Five quantum particles joined as a network of 6 bonds: bounds from springs

Five distinguishable particles of mass 1, except that number 5 has mass 2, move in the three-dimensional continuum at zero total momentum. They are bonded along 12, 15, 25, 34, 35, 45, and H = Σpᵢ²/2mᵢ + Σ_bonds v(r), with ħ = 1. Bound the ground-state energy E for v = ln r and v = r^(3/2).

Bounds are rounded outwards (lower ones down, upper ones up), and the constants in their formulas in the safe direction. Percentages come from the printed numbers.

If the kinetic energy is at least Σap², with each p conjugate to its bond, then E is at least the sum of the lowest levels e(a) of ap² + v. The naive split divides each particle's 1/2m equally among its bonds. Any springs kr²/2 on the bonds give a split that wastes nothing: if their ground state has ⟨r²⟩ = (3/2)D on a bond, then a = kD²/2 and p = Σₗ⟨rₗ·r⟩pₗ/⟨r²⟩ (optimized Hall–Post). In the tables D, a and e are rounded down in turn, and sums count each bond of a row. For k = 1 the normal modes' z = ω² solve (z − 1)(z − 3)³ = 0, and are 1, 3, 3, 3, so Σω = ΣD ≈ 6.196.
bonds | naive a | D | a
12, 34 | 1/4 + 1/4 = 1/2 | 1.154700 | 0.666666
15, 25, 35, 45 | 1/4 + 1/16 = 5/16 | 0.971687 | 0.472087

For v = ln r, scaling gives e(a) ≥ 1.04433 + (ln a)/2. The best springs obey k ∝ 1/D, solved by iteration (0.04 s) and rounded.
bond | naive e | e at k = 1 | tuned k | D | a | e
12 (×2) | 0.6977 | 0.8415 | 0.8 | 1.24034 | 0.61537 | 0.8015
15 (×4) | 0.4627 | 0.6690 | 1 | 0.99309 | 0.49311 | 0.6908
Summing over bonds gives E ≥ 3.2462 (naive), 4.3590 (k = 1) and 4.3662 (tuned k). Parabolas α + 0.451 kr²/2 that touch v lie above it, so envelope theory gives Σα + (3/2)Σω ≤ −0.3879 + 8.9355 × √0.451, and E ≤ 5.6129. A Gaussian with variances sD has ⟨H⟩ ≤ 2.2339/s + 3 ln s + 2.3905, so E ≤ 4.5060 at s = 0.745. Write it as exp(−ρ²/4s). Any function of this hyperradius ρ sees at most −0.74464∇² + 6 ln ρ − 4.8072 in 12 dimensions, the operator that reproduces those terms, so E ≤ 4.4653. A sum of 50 Gaussians reaches 4.4082 (7.7 s).
Thus 4.3662 ≤ E ≤ 4.4082. Relative to ⟨T⟩ = 3, the three splits fall short by 39%, 1.6% and 1.4%, and the envelope misses by 40%. Tuning the springs closes 15% of the gap left at k = 1.

For v = r^(3/2), scaling gives e(a) ≥ 2.70809 a^(3/7). The best springs obey k ∝ 1/D^(1/4), solved by iteration (0.04 s) and rounded.
bond | naive e | e at k = 1 | tuned k | D | a | e
12 (×2) | 2.012 | 2.27612 | 0.96 | 1.170411 | 0.657533 | 2.26270
15 (×4) | 1.645 | 1.96317 | 1 | 0.975615 | 0.475912 | 1.96997
Summing over bonds gives E ≥ 10.604 (naive), 12.40492 (k = 1) and 12.40528 (tuned k). Parabolas α + 1.42 kr²/2 that touch v lie above it, so envelope theory gives Σα + (3/2)Σω ≤ 1.845 + 9.225 × √1.42, and E ≤ 12.838. A Gaussian with variances sD has ⟨H⟩ ≤ 2.30612/s + 13.2815 s^(3/4), so E ≤ 12.4154 at s = 0.433. Functions of its hyperradius see at most −0.768707∇² + 2.09194 ρ^(3/2) in 12 dimensions, so E ≤ 12.4121. A sum of 50 Gaussians reaches 12.4082 (2.3 s).
Thus 12.40528 ≤ E ≤ 12.4082. Relative to the best upper bound, the three splits fall short by 15%, 0.026% and 0.024%, and the envelope misses by 3.5%. Tuning the springs closes 11% of the gap left at k = 1.